Ground-state bootstrap of an anharmonic well in a magnetic field

A spinless particle of unit mass and charge moves in ℝ³, with ħ = 1, in a uniform field B = 3 along z. H = ½(p − A)² + V, with A = ½B(−y, x, 0) and
  V = −(x² + y² + z²) + 0.5(x² + y² + z²)² + 0.25(x²y² + x²z² + y²z²) + 0.25x.
Bound the ground energy E₀ on both sides.

Bounds, including those on V and trial energies, are rounded outwards (lower ones down, upper ones up). Widths, growth factors and percentages come from the printed numbers, and keep two significant digits.

Expanded,
  H = 0.5p_x² + 0.5p_y² + 0.5p_z² − 1.5xp_y + 1.5yp_x + 0.5x⁴ + 1.25x²y² + 1.25x²z² + 0.5y⁴ + 1.25y²z² + 0.5z⁴ + 0.125x² + 0.125y² − z² + 0.25x.
Means are averaged over the symmetries z → −z; y → −y with complex conjugation. The equations of motion are
  i[H, x] = p_x + 1.5y
  i[H, y] = p_y − 1.5x
  i[H, z] = p_z
  i[H, p_x] = 1.5p_y − 2x³ − 2.5xy² − 2.5xz² − 0.25x − 0.25
  i[H, p_y] = −1.5p_x − 2.5x²y − 2y³ − 2.5yz² − 0.25y
  i[H, p_z] = −2.5x²z − 2.5y²z − 2z³ + 2z
and stationarity gives
  O = y: ⟨p_y⟩ − 1.5⟨x⟩ = 0
  O = p_x: 1.5⟨p_y⟩ − 2⟨x³⟩ − 2.5⟨xy²⟩ − 2.5⟨xz²⟩ − 0.25⟨x⟩ − 0.25 = 0
  O = xy: ⟨xp_y⟩ + ⟨yp_x⟩ − 1.5⟨x²⟩ + 1.5⟨y²⟩ = 0
  O = xp_x: ⟨p_x²⟩ + 1.5⟨xp_y⟩ + 1.5⟨yp_x⟩ − 2⟨x⁴⟩ − 2.5⟨x²y²⟩ − 2.5⟨x²z²⟩ − 0.25⟨x²⟩ − 0.25⟨x⟩ = 0
  O = yp_y: ⟨p_y²⟩ − 1.5⟨xp_y⟩ − 1.5⟨yp_x⟩ − 2.5⟨x²y²⟩ − 2⟨y⁴⟩ − 2.5⟨y²z²⟩ − 0.25⟨y²⟩ = 0
No operator lowers the ground energy, so ⟨O†[H, O]⟩ ≥ 0:
  O = x − iy: −⟨xp_y⟩ + ⟨yp_x⟩ + 1.5⟨x²⟩ + 1.5⟨y²⟩ + 1 ≥ 0
  O = p_x + ip_y: −1.5⟨p_x²⟩ − 1.5⟨p_y²⟩ + 2⟨x³p_y⟩ − 2.5⟨x²yp_x⟩ + 2.5⟨xy²p_y⟩ + 2.5⟨xz²p_y⟩ − 2⟨y³p_x⟩ − 2.5⟨yz²p_x⟩ + 0.25⟨xp_y⟩ − 0.25⟨yp_x⟩ + 0.25⟨p_y⟩ + 4.25⟨x²⟩ + 4.25⟨y²⟩ + 2.5⟨z²⟩ + 0.25 ≥ 0
  O = p_x − ip_y: 1.5⟨p_x²⟩ + 1.5⟨p_y²⟩ − 2⟨x³p_y⟩ + 2.5⟨x²yp_x⟩ − 2.5⟨xy²p_y⟩ − 2.5⟨xz²p_y⟩ + 2⟨y³p_x⟩ + 2.5⟨yz²p_x⟩ − 0.25⟨xp_y⟩ + 0.25⟨yp_x⟩ − 0.25⟨p_y⟩ + 4.25⟨x²⟩ + 4.25⟨y²⟩ + 2.5⟨z²⟩ + 0.25 ≥ 0
  O = p_x − ix: −⟨p_x²⟩ + 1.5⟨xp_y⟩ − 1.5⟨yp_x⟩ − 2⟨x⁴⟩ − 2.5⟨x²y²⟩ − 2.5⟨x²z²⟩ + 2.75⟨x²⟩ + 1.25⟨y²⟩ + 1.25⟨z²⟩ − 0.25⟨x⟩ + 0.625 ≥ 0
  O = p_z − iz: −⟨p_z²⟩ − 2.5⟨x²z²⟩ − 2.5⟨y²z²⟩ − 2⟨z⁴⟩ + 1.25⟨x²⟩ + 1.25⟨y²⟩ + 5⟨z²⟩ − 0.5 ≥ 0
Products of x and p are Weyl-ordered.

The lowest Landau level and V ≥ −0.758, which a sum of squares proves, give E₀ ≥ 0.742.

By themselves, squares O†O with O above weight 2 add nothing, since their leading terms can't cancel. They count in the rows that impose both ⟨O†O⟩ ≥ 0 and ⟨O†[H, O]⟩ ≥ 0. The weights are 1 for x, y and z and 2 for each momentum. The table has the least and greatest ⟨H⟩ that the constraints allow, for all O up to a weight, from exactly checked semidefinite duals. The width between them is relative to E₀ − min V ≈ 2.41.

constraints | free moments | lower | upper | width | seconds
squares only | 24 | 1.21 | none | — | 0.03
both, weight 2 | 23 | 1.21 | 2.10 | 0.37 | 0.07
both, weight 3 | 63 | 1.6488 | 1.741 | 0.038 | 0.4
both, weight 4 | 131 | 1.654708 | 1.65555 | 3.5×10⁻⁴ | 5
both, weight 5 | 261 | 1.65474801 | 1.6547502 | 9.1×10⁻⁷ | 55

A trial state with 24 oscillator states a mode gives E₀ ≤ 1.65474816. With constraints left out at weight 4, each bound's distance from the opposite end of the best interval, [1.65474801, 1.65474816], grows by the factor in brackets:

restriction | lower | upper
momenta appear in no product | 1.585 (×1700) | 2.07 (×520)
no product of two momenta | 1.65442 (×8.2) | 1.6562 (×1.8)
no O above weight 2 mixes variables | 1.54 (×2900) | 1.90 (×310)
⟨O†[H, O]⟩ ≥ 0 only to weight 3, stationarity kept | 1.6492 (×140) | 1.740 (×110)
⟨O†O⟩ only to weight 3 | 1.6527 (×51) | 1.683 (×35)

With ⟨H⟩ at most the trial state's energy, the constraints bound other means, beside uncertified values.

mean of | certified at weight 4 | an optimum with squares only
L = xp_y − yp_x | [0.07632, 0.07686] | 0.020
x² + y² | [0.58741, 0.58780] | 0.61
x | [−0.22430, −0.22364] | −0.11
x² − y² | [0.03975, 0.04047] | 0.0013
(x² + y²)² | [0.64576, 0.64657] | 0.78

The trial states (x + iy)ᵐ exp(−(x² + y²)/4v − z²/1.44) have energies
  m = 0: 0.25/v + 8173/45000 + 1.15v + 4.25v² ≤ 1.728 at v = 0.27
  m = 1: 0.5/v − 59327/45000 + 2.3v + 12.75v² ≤ 2.052 at v = 0.24
At B = 0, weight 4 and a trial state put the ground energy in [0.941087, 0.941173], so the diamagnetic shift is in [0.7135750, 0.7136612]. Keeping the zero-field state adds B²⟨x² + y²⟩/8 ≈ 0.883, which is 24% above the shift's upper bound. In other fields, at weight 4:

B | E₀ | ⟨xp_y − yp_x⟩
1.5 | [1.1444, 1.1465] | [0.0211, 0.0230]
4.5 | [2.30632, 2.30669] | [0.2272, 0.2288]
6 | [3.00725, 3.00755] | [0.5226, 0.5248]